Is there a gap in a chain of 3 species with biased exchange?

Each site of an infinite chain has the states |0⟩, |1⟩, |2⟩, and H = Σhᵢ, where hᵢ acts on 2 consecutive sites as P₁ + P₂ + P₃, with orthogonal projectors on
P₁: |01⟩ − 4|10⟩
P₂: |02⟩ − 4|20⟩
P₃: |12⟩ − 4|21⟩
Bound Δ, the infimum of the positive spectrum over all finite defects and domain walls between zero-energy states.

All bounds are rounded outwards (lower ones down, upper ones up). The percentage after “at least” comes from the printed bounds, and is rounded down.

The moves conserve the counts N(1) and N(2). Up to period 3, the repeating patterns on which no term acts are 0, 1 and 2.

Upper bounds. H maps a finite defect in such patterns only to other shapes and positions of it, and any positive level among these is at least Δ (z is the Bloch phase per step, tried at ±1). A search of hundreds of defects for low levels gave this example:
- …000 1 000… only hops, in steps of 1. On it 17H = 17 − 4z − 4z⁻¹. At z = 1 this is 9/17.

On 3 sites, h₁+h₂ splits the strings on which it acts into connected classes:
001 010 100 (and 5 more with this spectrum): [[1,−4,0], [−4,17,−4], [0,−4,16]]/17, eigenvalues 0, 13/17, 21/17
012 021 102 120 201 210: [[2,−4,−4,0,0,0], [−4,17,0,0,−4,0], [−4,0,17,−4,0,0], [0,0,−4,17,0,−4], [0,−4,0,0,17,−4], [0,0,0,−4,−4,32]]/17, eigenvalues 0, 13/17 (×2), 21/17 (×2), 2

Lower bounds. Let εₘ be the least nonzero level of m consecutive terms with open ends. Terms more than 1 apart commute, so their products are ≥ 0, and ‖h‖ ≤ 1. Squaring the block and adding its translates, as Knabe did, then gives Δ ≥ (mεₘ − 1)/(m − 1). A semidefinite program also finds a γ for which H² − γH splits into positive m-term pieces and positive distant products, so Δ ≥ γ.
m | largest matrix | εₘ ≥ | in the class of | Knabe | unknowns in the program | γ | seconds
2 | 6 | 13/17 | 001 | 9/17 | 3 | 9/17 | 0.03
3 | 12 | 0.6672 | 0001 | 0.5008 | – | not run | <0.01
4 | 30 | 0.6192 | 00001 | 0.492 | – | not run | 0.01
5 | 90 | 0.5924 | 000001 | 0.4905 | – | not run | 0.05
6 | 210 | 0.5760 | 0000001 | 0.4912 | – | not run | 0.2

A short certificate, checked exactly, is M = {h₁,h₂} + (4/17)h₁ + (4/17)h₂ ≥ 0, with h² = h. The anticommutators have total weight 1 at distance 1, as in H², and farther terms commute and have products ≥ 0. So the translates of M add up to at most H² − (9/17)H, and Δ ≥ 9/17. On each class of connected states on which a term acts, M is
001 010 100 (and 5 more with this spectrum): [[4,−20,16], [−20,100,−80], [16,−80,64]]/289, eigenvalues 0 (×2), 168/289
012 021 102 120 201 210: [[10,−24,−24,16,16,0], [−24,100,16,0,−84,16], [−24,16,100,−84,0,16], [16,0,−84,100,16,−144], [16,−84,0,16,100,−144], [0,16,16,−144,−144,640]]/289, eigenvalues 0 (×3), 168/289 (×2), 42/17

The certificate meets the defect's level, so Δ = 9/17 exactly. The level ε₆ exceeds Δ by at least 8.8%.